Which of P, Q, G, T1 and T2 are needed: 8 electrons in 6 orbitals of dimethoxymethane

Dimethoxymethane (C₃H₈O₂, SMILES COCOC, with its heavy atoms numbered from the left). Bond lengths in Å: O2–C3 1.41; C3–H9 1.11. We keep 8 electrons in 6 atom-centred combinations of RHF/6-31G orbitals, and freeze the other 34. They are 1 = sp(O2→C3), 2 = sp(C3→O2), 3 = sp(O2), 4 = sp(C3→H9), 5 = s(H9), 6 = p(O2).

H = Σ h_pq E_pq + ½ Σ (pq|rs)(E_pq E_rs − δ_qr E_ps), where E_pq = a_p†a_q + b_p†b_q, and a and b annihilate up and down electrons. Our bounds are for this finite model, defined by these rounded integrals, with h_pq = h_qp, (pq|rs) = (qp|rs) = (rs|pq) and all others zero. Repulsion integrals under 5 were replaced by their mean field. All energies are in millihartree.
h11 = −4951, h22 = −3492, h33 = −4620, h44 = −3203, h55 = −2438, h66 = −4401, h12 = −488, h13 = −311, h14 = 30, h15 = −33, h16 = −17, h23 = −130, h24 = −240, h25 = −85, h26 = −15, h34 = 40, h35 = −12, h36 = −17, h45 = −401, h46 = −74, h56 = 4
(11|11) = 1034, (11|22) = 524, (11|33) = 726, (11|44) = 389, (11|55) = 265, (11|66) = 770, (22|22) = 760, (22|33) = 379, (22|44) = 645, (22|55) = 367, (22|66) = 409, (33|33) = 890, (33|44) = 298, (33|55) = 220, (33|66) = 716, (44|44) = 813, (44|55) = 489, (44|66) = 325, (55|55) = 803, (55|66) = 240, (66|66) = 771
(12|12) = 16, (13|13) = 62, (16|16) = 72, (23|23) = 10, (24|24) = 66, (25|25) = 6, (26|26) = 6, (36|36) = 96, (45|45) = 14
(11|12) = 10, (11|13) = 63, (11|14) = −25, (11|23) = 5, (11|24) = 32, (11|25) = 14, (11|45) = −7, (11|56) = 5, (22|12) = 30, (22|13) = 36, (22|23) = −40, (22|24) = 29, (22|25) = 15, (22|45) = −18, (33|12) = −16, (33|13) = 7, (33|14) = −19, (33|23) = 36, (33|24) = 17, (33|25) = 11, (33|45) = −5, (44|13) = 24, (44|14) = 11, (44|16) = 6, (44|23) = −38, (44|24) = 26, (44|26) = 8, (44|35) = −6, (44|36) = 5, (44|45) = 6, (44|46) = −13, (55|13) = 11, (55|14) = 7, (55|16) = 9, (55|23) = −17, (55|24) = 18, (55|25) = −24, (55|26) = 9, (55|35) = −12, (55|36) = 9, (55|45) = 27, (55|46) = −5, (55|56) = 5, (66|13) = 25, (66|14) = −19, (66|23) = 19, (66|24) = 23, (66|25) = 12, (66|56) = 5
(12|13) = 7, (12|24) = 7, (13|23) = −9, (16|24) = 12, (16|26) = 6, (16|36) = 42, (24|26) = 7, (24|34) = −7, (24|36) = 8, (24|45) = 5, (26|36) = 10

We want the energy E of the lowest singlet to within 0.3. In which order should the standard conditions be added, and which make others redundant? The variational 2-RDM (two-electron reduced density matrix) lower bound, or bootstrap, is a semidefinite program. Its unknowns are the one- and two-body moments (expectation values), and it minimizes ⟨H⟩ under conditions that the true state meets. The moments that it finds, the minimizer, need not be those of any state. They can be taken real, and averaged over spin rotations. They obey the sum rules ⟨N⟩ = 8, ⟨E_pq N⟩ = 8⟨E_pq⟩ and ⟨S²⟩ = 0, with ⟨b_p†a_q S₊⟩ = 0 since S₊ = Σ a_p†b_p annihilates a singlet. The usual conditions are ⟨O†O⟩ ≥ 0 for every O that removes two electrons (the P condition), adds two (Q) or moves one (G), and each splits into a singlet and a triplet block by the spin of O. We start with P alone. We leave aside doublet T2, which is by far the largest block. At each step we try several further conditions, and keep the cheapest that meets the target, or else the cheapest that gains at least nine tenths as much as the best.

For orbital 1, say, α1 = a1†a1, β1 = b1†b1, α1′ = 1 − α1, n1 = E11, m1 = 2 − n1, q1 = n1 − 1, S1 is its spin, and s1 projects on single occupation. A configuration lists the number of electrons in each orbital. The upper bound comes from a trial state, here the lowest singlet eigenvector, at −20129.294. Its main configurations, with their weights rounded down, are 112112 31.6%, 202112 19.8%, 112202 12.8%, 112022 9.0%, 202202 9.0%, 022112 5.7%. Numbers are computed in floating point unless they are called proved. Proved bounds are rounded outwards. Unproved energies and gains can be off by 1 in their last digit, as we round them so that they add up. Working uses the printed numbers, an expectation value given without working uses the unrounded moments, and a 0 may be a small number rounded.

Step 1. P alone gives −25339.406, which leaves a gap of 5210.112. We show a few of the moments, rounded, in units of 10⁻³. We mostly pick ones that differ a lot from the trial state's, or that a test below depends on.
moment | meaning | trial state | minimizer
m6 | holes in p(O2) | 21 | 1945
q4 | excess electrons in sp(C3→H9) | 97 | 1059
m3q4 | holes in sp(O2) times excess electrons in sp(C3→H9) | 3 | −4982
q4q5 | excess electrons in sp(C3→H9) times excess electrons in s(H9) | −400 | −2899
E54 | an electron from sp(C3→H9) to s(H9) | 964 | 1936
E13q5 | an electron from sp(O2) to sp(O2→C3), times excess electrons in s(H9) | 7 | 4381
E13E45 | electrons from sp(O2) to sp(O2→C3) and from s(H9) to sp(C3→H9) | −8 | 5404
Against the trial state, the minimizer changes the terms of H that move no electrons by −3578.48. Among the others, it saves most on moving an electron from sp(C3→H9) to s(H9) (−912.87), then an electron from sp(O2) to sp(O2→C3) (−674.14), then an electron from sp(O2) to sp(C3→O2) (−348.78).

To find the numbered tests, we scan thousands of simple inequalities at the minimizer, and pick a few that it breaks, favouring short ones with a large estimated gain.

(1) This tests the amplitude for moving an electron from sp(O2) to sp(O2→C3) with the G operators u = b1†a5, v = b3†a4 and w = b3†a5.
⟨u†u⟩ = ⟨β1′α5⟩ = ⟨α5 − β1α5⟩ = 934 − 1616 = −682, which is already impossible
⟨v†v⟩ = ⟨β3′α4⟩ = −1685, which is already impossible
⟨w†w⟩ = ⟨β3′α5⟩ = −998, which is already impossible
⟨u†v⟩ = ⟨−a4†b1†b3a5⟩ = −1539
⟨u†w⟩ = ⟨−b1†b3α5⟩ = −1767
⟨v†w⟩ = ⟨a5†a4β3′⟩ = −1322
For O = u + v + w, ⟨O†O⟩ = −682 + (−1685) + (−998) + 2(−1539) + 2(−1767) + 2(−1322) = −12621, which is impossible. The trial state gives 186.

(2) X = q4 + q5 − 1, the electrons in sp(C3→H9) and s(H9) less 3, takes integer values, so X² ≥ X.
⟨X⟩ = ⟨q4 + q5 − 1⟩ = 1059 + 867 − 1000 = 926
⟨X²⟩ = ⟨3 − 2 q4 − 2 q5 − s4 − s5 + 2 q4q5⟩ = 3000 − 2(1059) − 2(867) − 2046 − 1866 + 2(−2899) = −10562
⟨½X(X − 1)⟩ = ½(−10562) − ½(926) = −5744, which is impossible. The trial state gives 974.

Erdahl's T1 condition is ⟨O†O + OO†⟩ ≥ 0 for any sum O of products of three annihilators. The three-body terms cancel. T2 is like T1, but for products of a creator followed by two annihilators. Doublet or quartet limits O to that spin.
A condition's cost is its number of Lagrange multipliers: one for an equation or inequality, and r(r + 1)/2 for each spin block with r rows, which makes 2034 for P, Q and G. Its least eigenvalue is that of its matrix at the current minimizer, in the moments' units, with a row for each distinct product of operators. Its gain is the rise in the bound when we add it and solve again.
condition | cost | least eigenvalue | gain
singlet Q | 231 | −2961 | 4271.771
triplet Q | 120 | −998 | 3259.379
singlet G | 666 | −11884 | 5190.849
triplet G | 666 | −5942 | 4775.238
doublet T1 | 2485 | −2978 | 4500.223
quartet T1 | 210 | −1000 | 3087.124
quartet T2 | 4095 | −5942 | 5193.320
We keep singlet G, and the gap falls to 19.263.

Step 2.
moment | meaning | trial state | minimizer
q2 | excess electrons in sp(C3→O2) | −252 | −240
s2 | sp(C3→O2) singly occupied | 547 | 585
S1·S2 | spin correlation of sp(O2→C3) and sp(C3→O2) | −409 | −452
S3·S6 | spin correlation of sp(O2) and p(O2) | 0 | −33
E63² | a pair from sp(O2) to p(O2) | 1 | −81

(3) An odd number of electrons in sp(O2→C3) leaves a net spin. With Y = q1 and T = S1 + 2 S2, Y + 2Tz is odd, so its square is at least 1, and averaging over rotations gives 3Y² + 4T² ≥ 3.
⟨Y²⟩ = ⟨1 − s1⟩ = 1000 − 586 = 414
⟨T²⟩ = ⟨¾ s1 + 3 s2 + 4 S1·S2⟩ = ¾(586) + 3(585) + 4(−452) = 386.5
⟨3Y² + 4T² − 3⟩ = 3(414) + 4(386.5) − 3000 = −212, which is impossible. The trial state gives 11.9.

(4) This tests a diagonal element of Q on sp(O2→C3) and sp(C3→O2), with u = b1†b2†.
⟨u†u⟩ = ⟨β1′β2′⟩ = ⟨1 − β1 − β2 + β1β2⟩ = 1000 − 631 − 380 + 4 = −7, which is impossible. The trial state gives 0.8.

condition | cost | least eigenvalue | gain
singlet Q | 231 | −53 | 11.941
triplet Q | 120 | −10 | 7.098
triplet G | 666 | −45 | 13.526
doublet T1 | 2485 | −47 | 14.901
quartet T1 | 210 | −4.1 | 2.326
quartet T2 | 4095 | −47 | 18.602
The last addition has cut the gain of quartet T1 from 3087.124 to 2.326. We keep quartet T2, and the gap falls to 0.661.

Step 3. The unit is now 10⁻⁵.
moment | meaning | trial state | minimizer
q2q4 | excess electrons in sp(C3→O2) times excess electrons in sp(C3→H9) | −4630 | −4790
S1·S5 | spin correlation of sp(O2→C3) and s(H9) | 601 | 543
S2·S5 | spin correlation of sp(C3→O2) and s(H9) | −733 | −669
E13² | a pair from sp(O2) to sp(O2→C3) | −1208 | −1499
E42² | a pair from sp(C3→O2) to sp(C3→H9) | −674 | −1382

(5) This tests the amplitude for moving a pair from sp(O2) to sp(O2→C3) with the Q operators u = a3†b3†, v = a6†b6† and w = a1†b1†.
⟨u†u⟩ = ⟨α3′β3′⟩ = 26
⟨v†v⟩ = ⟨α6′β6′⟩ = −4, which is already impossible
⟨w†w⟩ = ⟨α1′β1′⟩ = ⟨1 − α1 − β1 + α1β1⟩ = 100000 − 62705 − 62705 + 35327 = 9917
⟨u†v⟩ = ⟨a6†b6†b3a3⟩ = 24
⟨u†w⟩ = ⟨a1†b1†b3a3⟩ = −749
⟨v†w⟩ = ⟨a1†b1†b6a6⟩ = −502
For O = 8u + 8v + w, ⟨O†O⟩ = 64(26) + 64(−4) + 9917 + 128(24) + 16(−749) + 16(−502) = −5619, which is impossible. The trial state gives 824.

(6) This tests the amplitude for moving an electron from sp(O2→C3) to sp(C3→O2) with the T1 operators u = a2a4a5 and v = a1a4a5, writing (u,v) for ⟨u†v + vu†⟩.
(u,u) = ⟨α2α4α5 + α2′α4′α5′⟩ = ⟨1 − α2 − α4 − α5 + α2α4 + α2α5 + α4α5⟩ = 100000 − 37435 − 54849 − 46457 + 20172 + 17547 + 1380 = 358
(v,v) = ⟨α1α4α5 + α1′α4′α5′⟩ = ⟨1 − α1 − α4 − α5 + α1α4 + α1α5 + α4α5⟩ = 100000 − 62705 − 54849 − 46457 + 34660 + 28909 + 1380 = 938
(u,v) = ⟨−a2†a1 + a2†a1α4 + a2†a1α5⟩ = −47332 + 25926 + 22016 = 610
For O = 3u − 2v, (O,O) = 9(358) + 4(938) − 12(610) = −346, which is impossible. The trial state gives 109.

condition | cost | least eigenvalue | gain
singlet Q | 231 | −145 | 0.566
triplet Q | 120 | −26 | 0.309
triplet G | 666 | −37 | 0.310
doublet T1 | 2485 | −70 | 0.421
quartet T1 | 210 | −47 | 0.268
We keep singlet Q, and the gap falls to 0.095.

That meets the target. Have later blocks made earlier ones redundant? We try without each, as long as one of P, Q and G stays whole to keep the moments bounded.
without | cost saved | gap
singlet G | 666 | 2.033
quartet T2 | 4095 | 7.322
singlet Q | 231 | 0.661
The target needs each of these.

T2′ extends T2 by letting each of its two squares add its own single annihilators, on any of the same orbitals, to O.
We are left with singlet P, triplet P, singlet G, quartet T2 and singlet Q, which cost 5343 and leave 0.095. For comparison, P, Q and G leave 1.024, and all nine blocks leave 0.072. Adding all of T2′ to those, at a cost of 30201, would leave 0.002.

For the conditions that we kept, the Lagrange multipliers write H as a constant plus terms with nonnegative expectation values (a sum-of-squares certificate, too long to print). Rounding them and the trial state, checking in exact arithmetic and rounding the result outwards proves −20129.389 ≤ E ≤ −20129.293.
Evaluating the certificate in the trial state shows where the remaining gap is, rounded so as to add up: 0.008 in singlet P, 0.052 in singlet G, 0.022 in quartet T2 and 0.013 in singlet Q. The other condition has under 0.001.